Heat-bath dynamics of the paths of a 4-state Markov chain

A doubly infinite sequence of the letters a, b, c, d is a stationary Markov chain, whose transition matrix is [[1,1,1,1], [2,1,0,1], [2,0,0,2], [1,2,0,1]]/4. At rate 1 each site is redrawn given all the others. Bound the generator's gap Δ in equilibrium.

All bounds are rounded outwards (lower ones down, upper ones up). The percentage width comes from the printed bounds, as does the percentage after “at least”, which is rounded down.

Minus the generator is H = Σhᵢ, with projectors hᵢ = 1 − (conditional average over site i). In each context, with a dot for that site, the odds of a:b:c:d are
1:2:2:1 in a·a
1:1:0:2 in a·b
1:1:2:1 in a·d
2:2:0:1 in b·a
2:1:0:2 in b·b
2:1:0:1 in b·d
1:0:0:1 in c·a c·d
1:0:0:2 in c·b
1:4:0:1 in d·a
1:2:0:2 in d·b
1:2:0:1 in d·d
Elsewhere its value is forced.
The moves connect all fillings of 2 or more sites, so only constants are invariant.

Path coupling gives Δ ≥ κ if a one-site difference between two copies always heals faster, by κ, than it spreads. The same update rule extends to forbidden configurations, so the copies may pass through those. The difference heals at rate 1, and spreads at the total variation by which it shifts a neighbour's law. When the site beyond is a, b, c, d, that is:
difference | left | right | worst total
a/b | 5/12, 1/5, 1/6, 4/15 | 1/3, 3/20, 0, 2/5 | 49/60
a/c | 5/6, 3/5, 1/2, 5/6 | 2/3, 1/4, 0, 3/5 | 3/2
a/d | 2/15, 3/20, 0, 1/6 | 1/3, 3/20, 0, 2/5 | 17/30
b/c | 3/4, 3/5, 2/3, 4/5 | 2/5, 4/15, 0, 1/4 | 6/5
b/d | 2/5, 3/20, 1/6, 3/20 | 4/15, 1/5, 0, 1/4 | 2/3
c/d | 4/5, 1/2, 1/2, 3/4 | 2/3, 2/5, 0, 1/2 | 22/15
So κ = 1 − 3/2 = −1/2, which fails.

H² is H plus anticommutators, and only nearby ones can be negative. They obey {hᵢ,hⱼ} ≥ −c(hᵢ + hⱼ), with c the largest canonical correlation below 1 between the two sites, given the rest. The leading cases, one for each nonzero value:
context | joint weights | c²
a··a | [[1,2,2,1], [2,2,0,1], [2,0,0,2], [1,4,0,1]] | 10800x³ − 5532x² + 725x − 8 = 0, x = 0.288
a··b | [[1,1,0,2], [2,1,0,2], [2,0,0,4], [1,2,0,2]] | 3600x² − 571x + 9 = 0, x = 0.141
a··d | [[1,1,2,1], [2,1,0,1], [2,0,0,2], [1,2,0,1]] | 9600x³ − 4904x² + 599x − 8 = 0, x = 0.329
b··a | [[2,4,4,2], [2,2,0,1], [0,0,0,0], [1,4,0,1]] | 9000x² − 2235x + 89 = 0, x = 0.199
b··d | [[2,2,4,2], [2,1,0,1], [0,0,0,0], [1,2,0,1]] | (20x − 1)(200x − 47) = 0, x = 47/200
c··a | [[1,2,2,1], [0,0,0,0], [0,0,0,0], [1,4,0,1]] | 2/9
c··d | [[1,1,2,1], [0,0,0,0], [0,0,0,0], [1,2,0,1]] | 1/4
d··a | [[1,2,2,1], [4,4,0,2], [0,0,0,0], [1,4,0,1]] | 900x² − 299x + 15 = 0, x = 0.271
d··b | [[1,1,0,2], [4,2,0,4], [0,0,0,0], [1,2,0,2]] | (150x − 1)(20x − 1) = 0, x = 1/20
d··d | [[1,1,2,1], [4,2,0,2], [0,0,0,0], [1,2,0,1]] | 4800x² − 1852x + 95 = 0, x = 0.325
So c ≤ 0.574: H² ≥ (1 − 2c)H has coefficient −0.148 and fails.

The transfer matrix on a, b, c, d is [[1,1,1,1], [2,1,0,1], [2,0,0,2], [1,2,0,1]]/4. From (x − 1)(64x³ + 16x² + 1) = 0 its top eigenvalue is 1, with left vector (28, 24, 7, 22) and right (1, 1, 1, 1). So P(aa) = 7/81, P(ab) = 7/81, P(ac) = 7/81, P(ad) = 7/81, P(ba) = 4/27, P(bb) = 2/27, P(bd) = 2/27, P(ca) = 7/162, P(cd) = 7/162, P(da) = 11/162, P(db) = 11/81, P(dd) = 11/162.

Upper bounds. A test function Σₓe^(ikx)uₓ gives Δ ≤ f/S, its Dirichlet form over its variance, per site. Below, [w] is 1 where the string w occurs and 0 elsewhere. For u = [a] − [c] at k = π, f sums probability × rate × |change|² over one direction of each move that contributes: (c→a)a 7/162 × 1/6 × 4; (c→a)d 7/162 × 1/5 × 4; (c→b)a 7/162 × 1/3 × 1; (c→b)d 7/162 × 1/5 × 1; a(b→a)a 7/162 × 1/6 × 1; a(b→a)b 7/324 × 1/4 × 1; a(b→a)d 7/324 × 1/5 × 1; a(d→a)a 7/324 × 1/6 × 1; a(d→a)b 7/162 × 1/4 × 1; a(d→a)d 7/324 × 1/5 × 1; a(d→c)a 7/324 × 1/3 × 1; a(d→c)d 7/324 × 2/5 × 1; b(b→a)a 1/27 × 2/5 × 1; b(b→a)b 1/54 × 2/5 × 1; b(b→a)d 1/54 × 1/2 × 1; b(d→a)a 1/54 × 2/5 × 1; b(d→a)b 1/27 × 2/5 × 1; b(d→a)d 1/54 × 1/2 × 1; c(d→a)a 7/648 × 1/2 × 1; c(d→a)b 7/324 × 1/3 × 1; c(d→a)d 7/648 × 1/2 × 1; d(b→a)a 11/162 × 1/6 × 1; d(b→a)b 11/324 × 1/5 × 1; d(b→a)d 11/324 × 1/4 × 1; d(d→a)a 11/648 × 1/6 × 1; d(d→a)b 11/324 × 1/5 × 1; d(d→a)d 11/648 × 1/4 × 1. S is the Fourier sum of the covariances at all distances, and both come from unrounded values. The best few distinct bounds from each length of string, with k the best multiple of π/2 or π/3 for each u:
u | mean | covariance at distance 0, 1, … | k | S | f | Δ ≤
[a] | 28/81 | 1484/6561, −217/6561, 133/13122 | π | 140/423 | 83/480 | 0.523
[c] | 7/81 | 518/6561, −49/6561, 175/52488 | π | 406/3807 | 133/2430 | 0.514
[a] − [b] | 4/81 | 4196/6561, −502/6561, 535/13122 | π | 3556/3807 | 0.496 | 0.532
[a] − [c] | 7/27 | 266/729, −161/1458, 175/5832 | π | 2618/3807 | 0.2593 | 0.378
[ac] | 7/81 | 518/6561, −49/6561, 175/52488 | π | 406/3807 | 133/2430 | 0.514
[ca] | 7/162 | 0.0413, −49/26244, 0.00353 | π | 91/1692 | 91/1944 | 47/54
Optimizing u on 2, 3, 4, 5 sites (8, 27, 86, 277 parameters, 0.6 s) gives Δ ≤ 0.319, 0.3047, 0.3044, 0.3044 at k = π.

Lower bounds. Let εₘ be the least nonzero level of m consecutive terms with the worst fixed boundary. Terms more than 1 apart commute, so their products are ≥ 0, and ‖h‖ ≤ 1. Squaring the block and adding its translates, as Knabe did, then gives Δ ≥ (mεₘ − 1)/(m − 1). Gosset and Mozgunov's weights j(m + 1 − j) on the terms give (25/21)(ε₄ − 1/5) at m = 4. A semidefinite program also finds a γ for which H² − γH splits into positive m-term pieces and positive distant products, so Δ ≥ γ.
m | largest matrix | εₘ ≥ | that boundary | Knabe | Gosset–Mozgunov | unknowns in the program | γ | seconds
2 | 12 | 0.4266 | a…d | none | none | 36 | 0.0932 | 0.1
3 | 39 | 0.3881 | a…d | 0.0821 | 0.122 | 509 | 0.287 | 0.3
4 | 125 | 0.3580 | a…d | 0.144 | 0.188 | 5702 | 0.3029 | 50

So 0.3029 ≤ Δ ≤ 0.3044, a width of 0.49% of the upper bound. The level ε₄ exceeds Δ by at least 17%.